Weighted cluster bounds for the site-dependent Hubbard model on a chain with triangles, four-rings and four sites per cell at n = 3/2

Spin-½ electrons move on an infinite one-dimensional lattice with sites A, B, C and D in each cell. Each cell's bonds, with the far end's cell offset in brackets, are of five types:
  α: A–B, A–C
  β: A–D
  γ: B–C
  δ: A–B(1), C–A(1)
  ζ: B–C(1)
Coordination numbers are 5 for A, 4 for B and C, and 1 for D.

  H = −Σ_bonds t T_ij + Σ_sites U d_i,

with T_ij = Σ_σ (c†_iσ c_jσ + h.c.), n_i = n_i↑ + n_i↓ and d_i = n_i↑ n_i↓. Here t = 1; U = 8 on A; U = −2 on B, C and D. There are n = 3/2 electrons per site, or 6 per cell, and e is the ground-state energy per site. How well do clusters of 2 to 8 sites, and stars, bound e from below?

Bounds are rounded outwards (lower ones down, upper ones up), and levels are rounded down unless marked “about”. Unless stated otherwise, gaps and percentages come from the printed numbers.

Single bonds. Sharing each site's terms equally among its bonds writes H − μ Σ n_i, with μ = 2.6, as a sum of two-site operators h.
  α, 2 per cell (1 = A, 2 = B): h = −T_12 + 1.6 d_1 − 0.5 d_2 − 0.52 n_1 − 0.65 n_2. With N = 0 to 4 electrons the lowest levels are 0, −1.5872, −3.1683, −2.7028 and −1.24.
  β, 1 per cell (1 = A, 2 = D): h = −T_12 + 1.6 d_1 − 2 d_2 − 0.52 n_1 − 2.6 n_2. The levels are 0, −1.56 − 0.04√1301 ≥ −3.0028, −7.6650, −7.8910 and −6.64.
  γ, 1 per cell (1 = B, 2 = C): h = −T_12 − 0.5(d_1 + d_2) − 0.65(n_1 + n_2). The levels are 0, −1.65, −1.55 − 0.25√65 ≥ −3.5656, −3.45 and −3.6.
  δ, 2 per cell (1 = A, 2 = B): the same h as α.
  ζ, 1 per cell (1 = B, 2 = C): the same h as γ.
A cell has ⟨Σ n_i⟩ = 6, so e ≥ [2 × (−3.1683) − 7.891 − 3.6 + 2 × (−3.1683) − 3.6 + 2.6 × 6]/4 ≥ −3.0411.

Stars. Give each site its own terms, with μ = 0.5, and half of each of its bonds. Its neighbours then enter through a single orbital 2, with hopping ½√(Σt²).
  A: Σt² = 5 × 1², so h = −√1.25 T_12 + 8 d_1 − 0.5 n_1, with lowest levels 0, −0.25 − 0.25√21 ≥ −1.3957, −2.0169, 3.25 − 1.75√5 ≥ −0.6632 and 7 for N = 0 to 4.
  B and C: Σt² = 4 × 1², so h = −T_12 − 2 d_1 − 0.5 n_1, with lowest levels 0, −0.25 − 0.25√17 ≥ −1.2808, −3.7395, −1.75 − 0.25√41 ≥ −3.3508 and −3 for N = 0 to 4.
  D: Σt² = 1², so h = −0.5 T_12 − 2 d_1 − 0.5 n_1, with lowest levels 0, −0.25 − 0.25√5 ≥ −0.8091, −3.1969, −1.75 − 0.25√29 ≥ −3.0963 and −3 for N = 0 to 4.
So e ≥ [−2.0169 + 2 × (−3.7395) − 3.1969 + 0.5 × 6]/4 = −2.4232.

Upper bounds come from trial states. Uncorrelated sites, filled at random so as to minimize just the on-site terms, have energy −1.5. A Hartree–Fock state with no appreciable local spins and about equal densities on equivalent sites gives e ≤ −2.1097. Matrix-product states of bond dimension 16, 40 and 100 give e ≤ −2.1226, −2.1412 and −2.1433. A gap is the distance from a lower bound to −2.1433, relative to the energy −1.5 + 2.1433 = 0.6433 gained over the uncorrelated sites.

Anderson's clusters. Averaging a ground state over the lattice's symmetries keeps its energy and gives equivalent terms equal means. The equivalent sites are B ~ C. So if a cluster operator h has the same total coefficient, for each type of term, as one cell of H − μ Σ n_i, then 4e − 6μ = ⟨h⟩, which is at least the lowest level λ of h over all sectors of particle number and Sᶻ. Each bound has its own best μ, and a cluster's means refer to a mixture of the lowest states of h with the right density. Several clusters (I, II, …) may share h, and then their λ add. In equal sharing, each of them counts once for every symmetric copy that it has per cell. The table gives the lower bound on e when each total is shared equally, and when the shares are optimized. Sites are named by position, so B1 is site B of cell 1.
row | sites | shape | bonds | largest sector | equal weights | optimized | gap | seconds
(a) | A0 B0 C0; A0 D0 B1; A0 B0 C1 | triangle; path; path | 2α 1γ; 1β 1δ; 1α 1ζ | 9 | −2.7228 | −2.4749 | 52% | 0.2
(b) | A0 B0 D0; B0 C0 C1; A0 D0 B1 | path; path; path | 1α 1β; 1γ 1ζ; 1β 1δ | 9 | −3.0832 | −2.7694 | 97% | 0.1
(c) | A0 B0 B1 C1; A0 B0 C0 D0 | 4-ring; triangle, one dangling site | 1α 1γ 1δ 1ζ; 2α 1β 1γ | 36 | −2.6641 | −2.4100 | 41% | 0.2
(d) | A0 B0 D0 B1 C1 | 4-ring, one dangling site | 1α 1β 1γ 1δ 1ζ | 100 | −2.5792 | −2.5553 | 64% | 0.1
(e) | A0 B0 C0 D0 A1 C1 | triangle, 4-ring, one dangling site | 3α 1β 1γ 1δ 1ζ | 400 | −2.5184 | −2.3674 | 35% | 0.4
(f) | A0 A1 B1 C1 D1 C2 | triangle, three dangling sites | 2α 1β 1γ 1δ 1ζ | 400 | −2.5750 | −2.3151 | 27% | 0.5
(g) | A0 B0 C0 D0 A1 B1 C1 | two triangles, three 4-rings, one dangling site | 4α 1β 2γ 2δ 1ζ | 1225 | −2.3596 | −2.2974 | 24% | 1
(h) | B0 C0 A1 B1 C1 D1 B2 | triangle, 4-ring, two dangling sites | 2α 1β 2γ 2δ 1ζ | 1225 | −2.3513 | −2.2882 | 23% | 1
(i) | A0 B0 C0 D0 A1 B1 C1 D1 | two triangles, three 4-rings, two dangling sites | 4α 2β 2γ 2δ 1ζ | 4900 | −2.3547 | −2.2902 | 23% | 7
With equal weights (i) loses to some smaller cluster. Optimized, (f) with 6 sites beats every equal-weight row. At equal size, optimized (f) beats (e) and (h) beats (g) despite having fewer bonds.

Number the sites as listed, from 1. Row (a) has bonds α 12 13, γ 23 in I, β 12, δ 13 in II and α 12, ζ 23 in III. Its optimized weights, at μ = 2.9, round to
  h on I = −1.86(T_12 + T_13)/2 − T_23 + 3.55 d_1 − 1.48(d_2 + d_3)/2 − 1.27 n_1 − 1.09(n_2 + n_3)/2.
  h on II = −T_12 − 2 T_13 + 3.94 d_1 − 1.32 d_3 − 2 d_2 − 1.52 n_1 − 3.53 n_3 − 2.9 n_2.
  h on III = −0.14 T_12 − T_23 + 0.51 d_1 − 0.59 d_2 − 0.61 d_3 − 0.11 n_1 − 0.77 n_2 − 0.41 n_3.
With 0, 1, 2, … electrons the lowest levels are about 0.00, −2.73, −5.285, −5.14, −5.284, −5.282, −2.65 on I; 0.00, −4.91, −10.33, −13.58, −18.333, −18.332, −15.28 on II; 0.00, −1.61, −3.56, −3.684, −3.682, −3.688, −3.27 on III. The proved minima give e ≥ [−5.2850 − 18.3326 − 3.6882 + 2.9 × 6]/4 ≥ −2.4765. A separate certificate, not shown, has less rounded coefficients, and its own minima over all particle numbers give −2.4749.

Row (e) has bonds α 12 13 56, β 14, γ 23, δ 35, ζ 26. Its optimized weights, at μ = 2.13, round to
  h = −0.53 T_12 − 1.38 T_13 − 0.09 T_56 − T_14 − T_23 − 2 T_35 − T_26 + 3.12 d_1 + 4.88 d_5 − 0.47 d_2 − 2.97 d_3 − 0.56 d_6 − 2 d_4 − 0.94 n_1 − 1.19 n_5 − 1.43 n_2 − 2.29 n_3 − 0.54 n_6 − 2.13 n_4.
The levels are about 0.00, −4.59, −10.37, −12.96, −17.07, −19.05, −21.25, −21.87, −22.249, −22.250, −21.89, −19.21, −15.04. The proved minimum gives e ≥ [−22.2501 + 2.13 × 6]/4 ≥ −2.3676. A separate certificate with less rounded coefficients gives −2.3674.

Row (f) has bonds α 23 24, β 25, γ 34, δ 13, ζ 36. Its optimized weights, at μ = 1.49, round to
  h = −1.63 T_23 − 0.37 T_24 − T_25 − T_34 − 2 T_13 − T_36 + 4.19 d_1 + 3.81 d_2 − 3.18 d_3 − 0.93 d_4 + 0.11 d_6 − 2 d_5 − 0.58 n_1 − 0.91 n_2 − 3.03 n_3 + 0.23 n_4 − 0.18 n_6 − 1.49 n_5.
The levels are about 0.00, −5.07, −11.88, −13.95, −17.39, −17.81, −18.04, −18.200, −18.201, −18.198, −17.42, −14.05, −9.92. The proved minimum gives e ≥ [−18.2014 + 1.49 × 6]/4 ≥ −2.3154. A separate certificate with less rounded coefficients gives −2.3151.

Row (h) has bonds α 34 35, β 36, γ 12 45, δ 23 37, ζ 15. In its certificate, at μ = 0.68, h is the sum over rows of the coefficient times the average of the operators.
operators | equal share | mean at equal shares (uncertified) | optimized coefficient, rounded
T_ij on α bonds, total −2:
  T_34 | 1/2 | 0.81 | −0.88
  T_35 | 1/2 | 0.69 | −1.12
T_ij on γ bonds, total −1:
  T_12 | 1/2 | 0.25 | −0.14
  T_45 | 1/2 | 0.18 | −0.86
T_ij on δ bonds, total −2:
  T_23 | 1/2 | 0.86 | −1.02
  T_37 | 1/2 | 0.86 | −0.98
d_i on B and C, total −4:
  d_1 | 1/5 | 0.73 | 0.55
  d_2 | 1/5 | 0.84 | −1.75
  d_4 | 1/5 | 0.79 | −0.3
  d_5 | 1/5 | 0.63 | −1
  d_7 | 1/5 | 0.85 | −1.5
n_i on B and C, total −1.36:
  n_1 | 1/5 | 1.64 | −1.23
  n_2 | 1/5 | 1.83 | 0.99
  n_4 | 1/5 | 1.76 | −0.69
  n_5 | 1/5 | 1.53 | −1.25
  n_7 | 1/5 | 1.85 | 0.82
The terms that leave no choice add −T_36 − T_15 + 8 d_3 − 2 d_6 − 0.68 n_3 − 0.68 n_6.
The levels are about 0.00, −3.34, −6.61, −8.20, −10.41, −11.60, −12.62, −12.77, −13.16, −13.17, −13.232, −13.233, −13.233, −11.28, −3.44. The proved minimum gives e ≥ [−13.2335 + 0.68 × 6]/4 ≥ −2.2884. A separate certificate with less rounded coefficients gives −2.2882. Equal weights let ⟨n_7⟩ exceed ⟨n_5⟩ by 0.32, and the optimum brings both to about 1.74.

Reweighting (h) gains 0.0631, or 30% of its gap at equal weights. By the unrounded bounds of separate runs, reweighting only n_i gives 64% of that gain, only d_i gives 51% and only T_ij gives 2%. Reweighting all but n_i gives 70%, all but d_i gives 87% and all but T_ij gives 72%.

The gap 0.1449 of (h) splits among the terms of H by the difference of their uncertified means:
term | coefficient per site | mean in the bound | in the best trial state | part of the gap
T_ij on α bonds | −0.5 | 0.611 | 0.590 | 0.011
T_ij on β bonds | −0.25 | 0.555 | 0.709 | −0.039
T_ij on γ bonds | −0.25 | 0.228 | 0.060 | 0.042
T_ij on δ bonds | −0.5 | 0.963 | 0.729 | 0.117
T_ij on ζ bonds | −0.25 | 0.481 | 0.206 | 0.069
d_i on A | 2 | 0.033 | 0.020 | −0.026
d_i on B and C | −1 | 0.780 | 0.824 | −0.044
d_i on D | −0.5 | 0.943 | 0.913 | 0.015

Result: −2.2882 ≤ e ≤ −2.1433, a gap of 23%. The lower bound comes from the separate certificate for row (h). The best mean-field energy found, −2.1097, is too high by 0.0336 to 0.1785.